²⁶Al in the d5/2–s1/2–d3/2 shell model with a surface delta force

²⁶Al is modelled as five protons and five neutrons outside an inert ¹⁶O core, in the finite basis of the orbits 0d5/2, 1s1/2 and 0d3/2 at ε = 0, 0.9 and 5.1 MeV. They interact only through the surface delta force −4πA δ(Ω₁₂), with all radial integrals set to 1 and A = 0.5 MeV for pairs of isospin 0 and 0.7 MeV for isospin 1. Bound the ground-state energy E, the lowest of 69,784 levels.

After allowing for any numerical error, bounds are rounded outwards (lower ones down, upper ones up). Gaps come from the printed numbers, and each set of other percentages is rounded to sum to 100%, counting any unlisted rest.

Diagonal elements of the interaction V, in MeV:
d5/2–d5/2, J = 0…5: −2.10, −0.81, −0.48, −0.46, −0.20, −0.71
d5/2–s1/2, J = 2, 3: −0.40, −1.00 (T = 0) and −0.84, 0 (T = 1)
d5/2–d3/2, J = 1…4: −1.80, −0.71, −0.37, −0.71 (T = 0) and 0, −0.24, 0, −0.80 (T = 1)
s1/2–s1/2, J = 0, 1: −0.70, −0.50
s1/2–d3/2, J = 1, 2: −1.00, −0.60 (T = 0) and 0, −0.56 (T = 1)
d3/2–d3/2, J = 0…3: −1.40, −0.60, −0.28, −0.60
Between J = 0 pairs in d5/2, s1/2, d3/2, V ≈ [−2.10, −1.21, −1.71; −1.21, −0.70, −0.99; −1.71, −0.99, −1.40].

Average over all determinants of protons (d5/2)⁵, neutrons (d5/2)⁵. Pair counts times means of the unrounded V, isospin 0 then 1, are (175/12)·(−0.642857) + (365/12)·(−0.420000) for d5/2–d5/2. With Σε = 0, this centroid gives E ≤ −22.14.

H is the sum over 45 pairs of V + (ε₁ + ε₂)/9, whose lowest eigenvalues, with their (J, T), are at least −3.847 (0, 1), −2.620 (1, 0), −2.075 (2, 1) and −1.581 (3, 0). So E ≥ 45·(−3.847) ≥ −173.12. By Yang's bound one pair state holds at most 10·16/(2·24) = 10/3 pairs, so filling the multiplets gives E ≥ 10·(−3.847) + 10·(−2.620) + 25·(−2.075) ≥ −116.55.

Minimizing ⟨H⟩ over two-body density matrices that obey necessary conditions gives a lower bound. Coupled to good angular momentum, the matrix has 63 entries. D, Q and G require ⟨O†O⟩ ≥ 0 for O = aa, a†a† and a†a, and T1 and T2 require ⟨O†O + OO†⟩ ≥ 0 for a†a†a† and a†a†a, in blocks labelled by the rank and isospin of O. Where a row's optimum clearly violates a block not yet imposed, one is named.
conditions | blocks, largest size | E ≥ | gap | violated eigenvalue | time
D | 10, 5 | −173.11 | 1905% | G(1, 0): −3.9 | 20 ms
DQ | 20, 5 | −173.11 | 1905% | G(1, 0): −3.9 | 40 ms
DG | 22, 8 | −35.22 | 74% | Q(3, 0): −0.11 | 60 ms
DQG | 32, 8 | −35.09 | 72% | T2(7/2, 1/2): −0.17 | 70 ms
+T1 | 45, 22 | −34.64 | 66% | T2(3/2, 1/2): −0.11 | 0.2 s
+T2 | 60, 66 | −32.41 | 36% | – | 1 s
From above, Hartree–Fock (0.1 s) gives −25.64 and diagonalization (69,784 states, 6 s) gives −29.67. So −32.41 ≤ E ≤ −29.67 MeV, with the lower bound from the +T2 row, whose own certificate isn't printed. Gaps to that upper bound are shares of 7.53 MeV, the trial state's gain below the centroid.

In the trial state, the DQG certificate's squares make up its gap of 5.42 MeV (G 94%, D 3%, Q 3%). Of its 12 G blocks, these matter most. Listed, from unrounded values, are the lowest eigenvalue at the DQ optimum, the MeV lost if the block is dropped, its squares' value in the trial state, and the main transitions in its leading square.
block | eigenvalue | loss | value | transitions
(1, 0) | −3.92 | 9.2 | 0.18 | 42% d3/2→d3/2, 39% d3/2→d5/2, 10% s1/2→s1/2
(0, 1) | 1.17 | 5.0 | 0.76 | 47% d5/2→d5/2, 44% d3/2→d3/2, 9% s1/2→s1/2
(3, 0) | −3.92 | 4.0 | 0.49 | 28% d3/2→d5/2, 22% d5/2→s1/2, 21% d3/2→d3/2
(1, 1) | −0.98 | 3.3 | 0.84 | 52% d3/2→d5/2, 23% d5/2→d5/2, 10% s1/2→s1/2
(2, 1) | −0.93 | 2.0 | 0.83 | 38% d3/2→s1/2, 23% d3/2→d5/2, 20% s1/2→d5/2
(3, 1) | −0.98 | 1.6 | 1.33 | 29% s1/2→d5/2, 23% d5/2→d5/2, 21% d3/2→d5/2
(2, 0) | −3.73 | 1.4 | 0.37 | 42% d3/2→d5/2, 32% d3/2→s1/2, 11% s1/2→d3/2
(4, 0) | −3.02 | 0.36 | 0.19 | 85% d3/2→d5/2, 15% d5/2→d3/2

The orbits' occupations (uncertified), and the number of pairs in the fullest J = 0 isotriplet, with I the total spin:
optimum | d5/2 | s1/2 | d3/2 | pairs | ⟨I²⟩
DQ | 5.89 | 1.77 | 2.34 | 45.00 | −492.9
DQG | 6.96 | 2.13 | 0.91 | 3.53 | 0.1
+T1 | 7.12 | 2.02 | 0.86 | 3.83 | 0.006
+T2 | 7.57 | 1.81 | 0.62 | 2.98 | 0.8
Hartree–Fock | 7.55 | 2.21 | 0.24 | 1.57 | 20.7
diagonalization | 7.64 | 1.86 | 0.50 | 2.94 | 0.0

With ⟨H⟩ ≤ −29.67 added, the last rung proves that the lowest state has, on average, 5.52 to 9.40 nucleons in d5/2, 0.25 to 3.54 in s1/2 and 0.00 to 1.98 in d3/2. So d5/2 holds at least 0.60 fewer than the 10 of simple filling.